Extinction rate of a population with infection, one-way infection and triplet annihilation

Each site of an infinite chain is empty (0) or holds a particle (1). Strings of adjacent sites change as follows:
1 → 0 at rate 1
10 → 11 and 01 → 11 at rate 0.5 each
10 → 11 at rate 0.5
111 → 000 at rate 0.5
Bound the gap α above the empty state: the supremum of the rates at which the mean particle number decays exponentially from every finite start.

Bounds are rounded outwards (lower ones down, upper ones up). The percentage width comes from the printed bounds.

Let [w] count the occurrences of a pattern w, with * for any site, and let a prime denote the expected rate of change. Empty sites can be eliminated, as in [10] = [1] − [11]. Then
[1]′ = 0.5[1] − 1.5[11] − 1.5[111]
[11]′ = 1.5[1] − 3.5[11] + 1.5[1*1] − 2.5[111] − [1111]
[1*1]′ = 1.5[11] − 2[1*1] − 2[111] + 1.5[1**1] − 0.5[1*11] − [11*1] − [1111] − 0.5[1*111] − 0.5[111*1]
[111]′ = 1.5[11] + 1.5[1*1] − 6.5[111] + [1*11] + 0.5[11*1] − 2.5[1111] − [11111]

Lower bounds. These equations need not close. It is enough to find a combination F, at least a multiple of the particle number, with F′ ≤ −γF in every finite configuration; then α ≥ γ.
- F = [1] has F′ = 0.5[1] − 1.5[11] − 1.5[111]. On the configurations 1, 11, 101, 111, 1001, 1011, 1101, 1111, −F′/F is −0.50, 0.25, −0.50, 1.00, −0.50, 0, 0, 1.38. In general −F′ + 0.5F = 1.5[11] + 1.5[111] ≥ 0, which does not show decay.
- F = 15[1] − 7[11] = 8[1] + 7[01] has F′ = −3[1] + 2[11] − 10.5[1*1] − 5[111] + 7[1111]. On the configurations 1, 11, 101, 111, 1001, 1011, 1101, 1111, −F′/F is 0.20, 0.17, 0.55, 0.66, 0.20, 0.46, 0.46, 0.77. In general −F′ − 0.17F = 0.045[1] + 0.405[010] + 10.5[101] + 8.095[111] + 7[0111] ≥ 0, so α ≥ 0.17.
- F = 100[1] − 52[11] − 29[1*1] + 18[111] = 37[1] + 34[01] + 29[001] + 11[011] has F′ = −28[1] + 15.5[11] + 7[1*1] − 79[111] − 43.5[1**1] + 32.5[1*11] + 38[11*1] + 36[1111] + 14.5[1*111] + 14.5[111*1] − 18[11111]. On the configurations 1, 11, 101, 111, 1001, 1011, 1101, 1111, −F′/F is 0.28, 0.27, 0.29, 0.68, 0.50, 0.33, 0.31, 0.66. In general −F′ − 0.27F = 0.27[1] + 1.56[101] + 0.24[111] + 0.73[0010] + 50.5[0111] + 43.5[1001] + 10.27[1011] + 14.5[00111] + 5.5[01101] + 11[01111] + 9[11100] ≥ 0, so α ≥ 0.27.

Upper bounds. Ending the process once its particles span more than 3 sites only speeds the decay. The shapes 1, 11, 101, 111 then have the generator G = [[−2.5,1.5,0,0], [2,−3.5,0,1.5], [2,0,−5,1.5], [0,2,1,−5]]. The vector f = (7, 8, 5, 5) has −Gf = (5.5, 6.5, 3.5, 4) ≤ 0.813f, so α ≤ 0.813. Widths 2, 4, 6, 9, 12 with f optimized give 1.20, 0.605, 0.470, 0.421, 0.4099 (the last in 5 s).

An F with F′ ≥ −γF likewise gives α ≤ γ. Linear programs over the patterns up to each length, verified in integers, give:
length | α ≥ | α ≤ | seconds
1 | fails (≈ −0.50) | 2.50 | 0.2
2 | 0.177 | 1.00 | 0.2
3 | 0.276 | 0.762 | 0.2
4 | 0.383 | 0.555 | 0.3
5 | 0.399 | 0.479 | 0.4
6 | 0.4051 | 0.444 | 0.7
8 | 0.4067 | 0.419 | 10

So 0.4067 ≤ α ≤ 0.4099, a width of 0.78% of the upper bound. Of the lengths tried, 2 is the first to prove exponential extinction.